Barta bounds for the 4pπ level of FH⁹⁺ at R = 0.6

An electron in ℝ³ has H = −½Δ − 9/r_A − 1/r_B in atomic units, with A and B fixed 0.6 apart. With ξ = (r_A+r_B)/0.6 and η = (r_B−r_A)/0.6, 4pπ is ρe^(iφ)f(ξ)g(η), in cylindrical ρ and φ, where f has 2 nodes and g has no node. We enclose its energy E without any integral.

Bounds are rounded outwards (lower ones down, upper ones up). Gaps come from the printed bounds.

For E = −(50/9)p², 2r_Ar_B(H−E) acts on fg as the sum of
X = −(ξ²−1)∂² − 4ξ∂ + p²(ξ²−1) − 6ξ and Y = −(1−η²)∂² + 4η∂ + p²(1−η²) − 4.8η.
X's third eigenvalue α and Y's lowest β grow with p and cancel at 4pπ, so α + β ≥ 0 at some p proves E ≥ −(50/9)p². Barta's inequality, applied between the nodes, keeps them within the ranges of Xf/f and Yg/g for trial functions with the right numbers of nodes. These ratios have poles unless Xf and Yg vanish at the nodes.

From below, take p = 0.736, t = (ξ−1)/(ξ+1) in [0,1), and f = (ξ+1)^(2.077) e^(−0.736ξ)h(t). Then Xf/f has the term (1.472×4.077 − 6)ξ ≥ 0.001344, and the rest is −7.2113 − 6.3909t − [t(1−t)²h″ + (2 − 0.79t − 4.154t²)h′]/h. Put h = (t−0.4012)(t−0.6841)exp(∫v dt) with v ≈ 0.0025 + 0.0161t, which makes Xf vanish at 0.4012 and 0.6841. That makes the rest
0.6922 − 0.1296t + 0.1394t² − 0.0138t³ + 0.0004t⁴ − 0.0003t⁵,
whose turning and end values are 0.6922 at t = 0, 0.6606 at 0.50 and 0.6885 at 1. Adding the ξ term's 0.001344, α ≥ 0.661.
Put g = exp(∫v dη) with v = 1.127 − 0.089η. Then Yg/g = 0.5417 − 4.8η − 0.5417η² − (1−η²)(1.1811 − 0.2006η + 0.0079η²) + 4η(1.127 − 0.089η)
= −0.6394 − 0.0914η + 0.2755η² − 0.2006η³ + 0.0079η⁴,
whose turning and end values are −0.0640 at η = −1, −0.6483 at 0.22, −0.6351 at 0.74 and −0.6480 at 1. So β ≥ −0.649, α + β ≥ 0.012, and E ≥ −(50/9)(0.736)² ≥ −3.010. Here and below, coefficients are shown rounded, but each step and value uses the exact ones.

From above, take p = 0.733, and f = (ξ+1)^(2.0927) e^(−0.733ξ)h(t). Then Xf/f has the term (1.466×4.0927 − 6)ξ ≤ −0.0001018, and the rest is −7.2533 − 6.4721t − [t(1−t)²h″ + (2 − 0.7466t − 4.1854t²)h′]/h. Put h = (t−0.40429)(t−0.68604)exp(∫v dt) with v ≈ 0.0155 − 0.0007t, which makes Xf vanish at 0.40429 and 0.68604. That makes the rest
0.5779 + 0.0031t − 0.0026t² + 0.0003t³ + (2×10⁻⁵)t⁴ − (5×10⁻⁷)t⁵,
whose turning and end values are 0.5779 at t = 0, 0.5789 at 0.68 and 0.5787 at 1. Adding the ξ term's −0.0001018, α ≤ 0.579.
Put g = exp(∫v dη) with v = 1.1787 − 0.1666η. Then Yg/g = 0.5373 − 4.8η − 0.5373η² − (1−η²)(1.2227 − 0.3927η + 0.0278η²) + 4η(1.1787 − 0.1666η)
= −0.6854 + 0.3075η − 0.0087η² − 0.3927η³ + 0.0278η⁴,
whose turning and end values are −0.5812 at η = −1, −0.7906 at −0.51, −0.5811 at 0.52 and −0.7516 at 1. So β ≤ −0.581, α + β ≤ −0.002, and E ≤ −(50/9)(0.733)² ≤ −2.984.

At p = 0.736, α's floor 0.661 becomes −0.08 with the node 0.4012 at 0.3912, −1.04 with the node 0.4012 at 0.4112, −4.86 with the node 0.6841 at 0.6741 and −1.08 with the node 0.6841 at 0.6941. At p = 0.736, β's floor −0.649 becomes −5.16 without the coefficient 1.127 and −0.76 without the coefficient −0.089. Without (ξ+1)^(2.077), Xf/f would fall like −3.056ξ and give no bound.

Tuning p, the nodes and the polynomials in the two exponents, of the listed degrees in t and η, gives these bounds on E. It starts from a fit to the finite-difference results below. The slack is how far the floors lie under α and β at the true p.
degrees | lower | upper | gap/(−E) | slack under α, β | time
2, 0 | −4.26 | −1.93 | 78% | 2×10⁻⁶, 4 | 0.1 s
2, 1 | −3.02 | −2.84 | 6.0% | 2×10⁻⁶, 0.08 | 80 ms
3, 2 | −3.003 | −2.985 | 0.60% | <10⁻⁶, 0.02 | 90 ms
3, 3 | −2.9992 | −2.9961 | 0.10% | <10⁻⁶, 0.002 | 80 ms
4, 4 | −2.99866 | −2.99823 | 0.014% | <10⁻⁶, 0.0006 | 0.1 s
5, 6 | −2.998525 | −2.998510 | 0.00050% | <10⁻⁶, 2×10⁻⁵ | 0.1 s
6, 8 | −2.99851967 | −2.99851914 | 1.8×10⁻⁵% | <10⁻⁶, <10⁻⁶ | 0.2 s

Finite differences, uncertified, give E ≈ −2.99852 and α = −β ≈ 0.6323, with f vanishing at t ≈ 0.403 and 0.685. At degree 2, the best Yg/g touches its floor at 0.22 (weight 0.77) and 1.00 (weight 0.23), the weights being the Lagrange multipliers of the search for the highest floor. As a distribution these have ⟨η⟩ = 0.40 and ⟨η²⟩ = 0.27, against the true 0.39 and 0.29.